A particle on a tree of eight sites with two leads

A particle hops with amplitude −1 along the bonds 1–2, 2–3, 3–4, 3–5, 5–6, 5–7, 7–8, and along semi-infinite chains: one at site 5 and one at site 6. The graph's sites have energies ε, and the chains' sites 0. Is the bottom of the spectrum, E₀, a bound state below the band edge −2?
  (a) ε = (−1, 1, 0, 0, −1, 0, 0, 0)
  (b) ε = (0, 0, 1, 0, 0, 0, 1, 0)
  (c) ε = (1, 0, 0, 0, 0, 0, 0, 0)
  (d) ε = (0, 0, −1, −1, 1, 1, 0, 1)

Bounds are rounded outwards (lower ones down, upper ones up). Percentages come from the rounded numbers as printed.

(a) No hopping is positive, so for any positive ψ, H minus the ratios Hψ/ψ is a sum of squares. The least ratio is therefore a lower bound, even if ψ is not normalizable. Let ψ change by a factor x with each step out along a chain, where the ratio is then −x − 1/x. With x = 3/7 and ψ = (3, 5, 14, 6, 28, 12, 12, 5), Hψ on the graph is
  −3 − 5 = −8, 5 − 3 − 14 = −12, −5 − 6 − 28 = −39, −14, −28 − 14 − 12 − 12 − 12 = −78, −28 − 36/7 = −232/7, −28 − 5 = −33, −12
The least ratio is −39/14 there and −58/21 outside, so E₀ ≥ −39/14 ≥ −2.7858.

For an upper bound, take x = 3/7 and ψ = (1, 1, 3, 1, 7, 3, 3, 1). A chain at site i has the amplitudes ψᵢx, ψᵢx², …, which add ψᵢ²x²/(1 − x²) to the squared norm and −2ψᵢ²x/(1 − x²) to the energy. Over the chains Σψᵢ² = 58, so ⟨H⟩ = [−2(1 + 3 + 3 + 21 + 21 + 21 + 3) − 1 + 1 − 49 − 58·(21/20)]/[80 + 58·(9/40)] = −5118/1861 ≤ −2.7501. As that is below −2, the particle binds.

Hence −2.7858 ≤ E₀ ≤ −2.7501, a gap of 4.8% of the trial state's binding energy (2.7501 − 2 = 0.7501). Numerically (uncertified) E₀ ≈ −2.7573, so the lower bound has 80% of the slack.

(b) With x = 2/3 and ψ = (3, 6, 10, 5, 21, 14, 8, 4), Hψ is
  −6, −3 − 10 = −13, 10 − 6 − 5 − 21 = −22, −10, −10 − 14 − 8 − 14 = −46, −21 − 28/3 = −91/3, 8 − 21 − 4 = −17, −8
The least ratio is −11/5 there and −13/6 outside, so E₀ ≥ −11/5 = −2.2.

For an upper bound, take x = 2/3 and ψ = (1, 2, 4, 2, 8, 5, 3, 1). Over the chains Σψᵢ² = 89, so ⟨H⟩ = [−2(2 + 8 + 8 + 32 + 40 + 24 + 3) + 16 + 9 − 89·(12/5)]/[124 + 89·(4/5)] = −2113/976 ≤ −2.1649. As that is below −2, the particle binds.

Hence −2.2 ≤ E₀ ≤ −2.1649, a gap of 21% of the trial state's binding energy (2.1649 − 2 = 0.1649). Numerically E₀ ≈ −2.1693, so the lower bound has 87% of the slack.

(c) With x = 5/9 and ψ = (3, 10, 20, 9, 27, 15, 14, 6), Hψ is
  3 − 10 = −7, −3 − 20 = −23, −10 − 9 − 27 = −46, −20, −20 − 15 − 14 − 15 = −64, −27 − 25/3 = −106/3, −27 − 6 = −33, −14
The least ratio is −64/27 there and −106/45 outside, so E₀ ≥ −64/27 ≥ −2.3704.

For an upper bound, take x = 4/7 and ψ = (1, 3, 6, 3, 9, 5, 5, 2). Over the chains Σψᵢ² = 106, so ⟨H⟩ = [−2(3 + 18 + 18 + 54 + 45 + 45 + 10) + 1 − 106·(56/33)]/[190 + 106·(16/33)] = −2663/1138 ≤ −2.3400. As that is below −2, the particle binds.

Hence −2.3704 ≤ E₀ ≤ −2.3400, a gap of 8.9% of the trial state's binding energy (2.34 − 2 = 0.34). Numerically E₀ ≈ −2.3437, so the lower bound has 88% of the slack.

(d) With x = 1/2 and ψ = (6, 14, 30, 19, 14, 5, 7, 2), Hψ is
  −14, −6 − 30 = −36, −30 − 14 − 19 − 14 = −77, −19 − 30 = −49, 14 − 30 − 5 − 7 − 7 = −35, 5 − 14 − 5/2 = −23/2, −14 − 2 = −16, 2 − 7 = −5
The least ratio is −49/19 there and −5/2 outside, so E₀ ≥ −49/19 ≥ −2.5790.

For an upper bound, take x = 1/2 and ψ = (1, 3, 7, 5, 3, 1, 1, 0). Over the chains Σψᵢ² = 10, so ⟨H⟩ = [−2(3 + 21 + 35 + 21 + 3 + 3) − 49 − 25 + 9 + 1 − 10·(4/3)]/[95 + 10·(1/3)] = −748/295 ≤ −2.5355. As that is below −2, the particle binds.

Hence −2.5790 ≤ E₀ ≤ −2.5355, a gap of 8.1% of the trial state's binding energy (2.5355 − 2 = 0.5355). Numerically E₀ ≈ −2.5468, so the lower bound has 74% of the slack.